The order of the low levels of H₆⁴⁺ (triangular prism, R = 3 bohr)

Two electrons move in the continuum around fixed nuclei: a right triangular prism with every edge R has H(1), H(2) and H(3) at its base, and H(4), H(5) and H(6) above them in that order, where R = 3. In atomic units Ĥ = h₁ + h₂ + 1/r₁₂, with h = −∇²/2 − 1/r_H(1) − 1/r_H(2) − 1/r_H(3) − 1/r_H(4) − 1/r_H(5) − 1/r_H(6). Energies omit the nuclear repulsion, 9·1/3 + 6·1/4.243 ≈ 4.414. The point group is D3h, with H(1) at (1.73, 0, −1.50) and the others placed by symmetry. Levels are numbered 1¹A₁′, 2¹A₁′, … in each sector. How much of their order can be proved?

Bounds are rounded outwards (lower ones down, upper ones up). Gaps come from the printed numbers.

The states of h below −0.81 are counted by the eigenvalues above 1 of its Birman–Schwinger kernel. Expanding that in 1224 Sturmians, with a bound on the rest, shows that eigenvalue number 27 is at most 0.983, so there are only 26: 6×a₁′ + 3×a₂″ + 5×e′ + 3×e″ + a₂′. Gaussian orbitals |i⟩ approximate those. Bounds on their residuals prove h ≥ Σ eᵢ|i⟩⟨i| − 0.81(1 − P), where P projects on all 26. These are the main ones used below, with their radius about the centre of charge and their e:

orbital | √⟨r²⟩ | e
1a₁′ | 2.06 | −2.2891
1a₂″ | 2.42 | −2.0190
1e′ | 2.46 | −1.9383
1e″ | 2.70 | −1.7020
2a₁′ | 2.9 | −1.4315

Without repulsion a configuration has its bare energy, the sum of its e. A state with an electron outside P is only known to lie above −2.2891 − 0.81 = −3.0991, a ceiling on every bound from these orbitals. Bazley's projection restores part of the repulsion: by Cauchy–Schwarz, 1/r₁₂ is at least the operator that is (Q r₁₂ Q)⁻¹ on a set Q of configurations and 0 elsewhere, so that replacement lowers every level. Here Q holds all 676 products, and the true Ĥ in the same space gives upper bounds (16 s). Each gap is relative to the level's distance below the one-electron ion at −2.289.

level | leading configuration (uncertified) | its bare energy | lower | upper | gap
1¹A₁′ | (1a₁′)² 93% | −2.2891 − 2.2891 = −4.5782 | −4.179 | −4.167 | 0.64%
1³A₂″ | 1a₁′ 1a₂″ 98% | −2.2891 − 2.0190 = −4.3081 | −4.008 | −4.001 | 0.41%
1³E′ | 1a₁′ 1e′ 98% | −2.2891 − 1.9383 = −4.2274 | −3.919 | −3.911 | 0.49%
1¹A₂″ | 1a₁′ 1a₂″ 92% | −2.2891 − 2.0190 = −4.3081 | −3.864 | −3.838 | 1.7%
1¹E′ | 1a₁′ 1e′ 87% | −2.2891 − 1.9383 = −4.2274 | −3.822 | −3.803 | 1.3%
1¹E″ | 1a₁′ 1e″ 55% | −2.2891 − 1.7020 = −3.9911 | −3.721 | −3.715 | 0.42%
2¹A₁′ | (1a₂″)² 84% | −2.0190 − 2.0190 = −4.0380 | −3.687 | −3.671 | 1.2%
1³E″ | 1a₁′ 1e″ 81% | −2.2891 − 1.7020 = −3.9911 | −3.675 | −3.663 | 0.87%
2³E″ | 1a₂″ 1e′ 81% | −2.0190 − 1.9383 = −3.9573 | −3.635 | −3.622 | 0.98%
1³A₂′ | (1e′)² 98% | −1.9383 − 1.9383 = −3.8766 | −3.581 | −3.572 | 0.70%
2¹E′ | (1e′)² 80% | −1.9383 − 1.9383 = −3.8766 | −3.541 | −3.526 | 1.2%
2¹E″ | 1a₂″ 1e′ 43% | −2.0190 − 1.9383 = −3.9573 | −3.510 | −3.478 | 2.7%
3¹A₁′ | (1e′)² 76% | −1.9383 − 1.9383 = −3.8766 | −3.480 | −3.450 | 2.6%
2³E′ | 1a₂″ 1e″ 96% | −2.0190 − 1.7020 = −3.7210 | −3.439 | −3.426 | 1.1%
1³A₁′ | 1a₁′ 2a₁′ 96% | −2.2891 − 1.4315 = −3.7206 | −3.412 | −3.398 | 1.3%
1¹A₁″ | 1e′ 1e″ over 99% | −1.9383 − 1.7020 = −3.6403 | −3.395 | −3.387 | 0.73%
3³E″ | 1e′ 1e″ 96% | −1.9383 − 1.7020 = −3.6403 | −3.373 | −3.362 | 1.0%

The same calculation puts every other level at −3.355 or above, so exactly 5·1 + 4·2 + 3·3 + 5·6 = 52 states lie lower, counting each level's spin and spatial degeneracy. The proved order is 1¹A₁′ < 1³A₂″ < 1³E′ < 1¹A₂″ < 1¹E′ < 1¹E″ < {2¹A₁′, 1³E″} < 2³E″ < 1³A₂′ < 2¹E′ < {2¹E″, 3¹A₁′} < 2³E′ < 1³A₁′ < 1¹A₁″ < 3³E″, with overlapping enclosures in braces. Repulsion puts 1³E′ below 1¹A₂″, although 1a₁′ 1e′ starts 0.0807 above 1a₁′ 1a₂″.

Separate Temple–Lehmann bounds with correlated Gaussians narrow 1¹A₁′ to [−4.1700947, −4.1700733], 1³A₂″ to [−4.0027885, −4.0027763] and 1³E′ to [−3.9130765, −3.9129946].

Where one configuration makes up at least half of both a triplet and a singlet of the same symmetry, the best of these enclosures test Hund's rule. The means are those of the pure configuration in each spin:

configuration | levels | ⟨r₁₂⟩ | ⟨1/r₁₂⟩ | singlet − triplet | lower level
1a₁′ 1a₂″ | 1³A₂″, 1¹A₂″ | 3.51, 2.40 | 0.317, 0.535 | [0.1387763, 0.1647885] | triplet
1a₁′ 1e′ | 1³E′, 1¹E′ | 3.41, 2.58 | 0.328, 0.505 | [0.0909946, 0.1100765] | triplet
1a₁′ 1e″ | 1³E″, 1¹E″ | 3.24, 3.11 | 0.346, 0.439 | [−0.058, −0.040] | singlet